Charge transfer with three strictly correlated electrons on 6 sites of a square lattice

A finite lattice model has three electrons, at most one per site. The sites are A (0,0), B (0,1), C (1,1), D (5,0), E (6,0), F (6,1):

  A         D E
  B C         F

The gate-screened pair energy 120(1/r − 1/√(r² + 16)) is rounded to w = 91, 57, 8, 5, 5, 3, 3 at squared distances r² = 1, 2, 17, 25, 26, 36, 37. For 0 ≤ x ≤ 0.9 the mean occupations are ρ = A 0.8, B 0.1 + x, C 0.4, D 0.5, E 1 − x, F 0.2. A plan is a mixture of configurations (lists of occupied sites) with these means, and V(x) is the least mean repulsion of any plan.

The pair energies are
   B  C D  E  F
A 91 57 5  3  3
B    91 5  3  3
C       8  5  5
D         91 57
E            91

Lower bounds. For a potential u on the sites, let c be the least of repulsion minus summed u over the 20 configurations. Averaging over a plan gives V(x) ≥ c + Σ u_i ρ_i(x), a line of slope u_B − u_E. Each u below is optimal at the stated x, and a configuration that attains c is in brackets.
1. At x = 0, u = (0, 0, 4, 38, 70, 36) has c = 65 − 74 = −9 (ACE) and Σuρ = 97.8 − 70x, so V ≥ 88.8 − 70x.
2. At x = 0.9, u = (140, 174, 142, 4, 0, 0) has c = 239 − 456 = −217 (ABC) and Σuρ = 188.2 + 174x, so V ≥ −28.8 + 174x.
3. Lines 1 and 2 cross at x ≈ 0.48, where u = (36, 36, 4, 38, 34, 0) has c = 101 − 110 = −9 (ABD) and Σuρ = 87 + 2x, so V ≥ 78 + 2x.
4. Lines 1 and 3 cross at x = 0.15, where u = (32, 32, 0, 34, 66, 32) has c = 97 − 130 = −33 (ABE) and Σuρ = 118.2 − 34x, so V ≥ 85.2 − 34x.
5. Lines 2 and 3 cross at x ≈ 0.62, where u = (36, 70, 38, 4, 0, 0) has c = 101 − 110 = −9 (ABD) and Σuρ = 53 + 70x, so V ≥ 44 + 70x.

Upper bounds. At both ends, and wherever the highest line changes, a plan attains it:
x = 0: 0.5 ADE + 0.3 ACE + 0.1 BEF + 0.1 CEF costs 0.5·99 + 0.3·65 + 0.1·97 + 0.1·101 = 88.8.
Lines 1 and 4, x = 3.6/36 = 0.1: 0.4 ACE + 0.4 ADE + 0.1 BDF + 0.1 BEF costs 0.4·65 + 0.4·99 + 0.1·65 + 0.1·97 = 81.8.
Lines 4 and 3, x = 7.2/36 = 0.2: 0.4 ACE + 0.3 ADE + 0.2 BDF + 0.1 ABE costs 0.4·65 + 0.3·99 + 0.2·65 + 0.1·97 = 78.4.
Lines 3 and 5, x = 34/68 = 0.5: 0.4 ACE + 0.3 ABD + 0.2 BDF + 0.1 ABE costs 0.4·65 + 0.3·101 + 0.2·65 + 0.1·97 = 79.
Lines 5 and 2, x = 72.8/104 = 0.7: 0.5 ABD + 0.2 ACF + 0.2 BCE + 0.1 ABE costs 0.5·101 + 0.2·65 + 0.2·99 + 0.1·97 = 93.
x = 0.9: 0.5 ABD + 0.2 ABC + 0.1 ABF + 0.1 BCE + 0.1 BCF costs 0.5·101 + 0.2·239 + 0.1·97 + 0.1·99 + 0.1·99 = 127.8.
Mixing neighbouring plans attains it in between, so V is exact throughout. Its greatest sag below its end-to-end chord is 31.47, and relative to that the largest gap was 76% with 2 lines and 26% with 3 or 4.

At a kink two potentials are optimal, so their difference stops a combination of counts n from fluctuating:
x | slope | in every optimal plan
0.1 | −70 → −34 | n(AB) = 1
0.2 | −34 → 2 | n(EF) = 1
0.5 | 2 → 70 | 2n(BC) + n(AF) = 3
0.7 | 70 → 174 | n(ABC) = 2
For any bias b between 70 and 174, V(x) − bx is least at x = 0.7.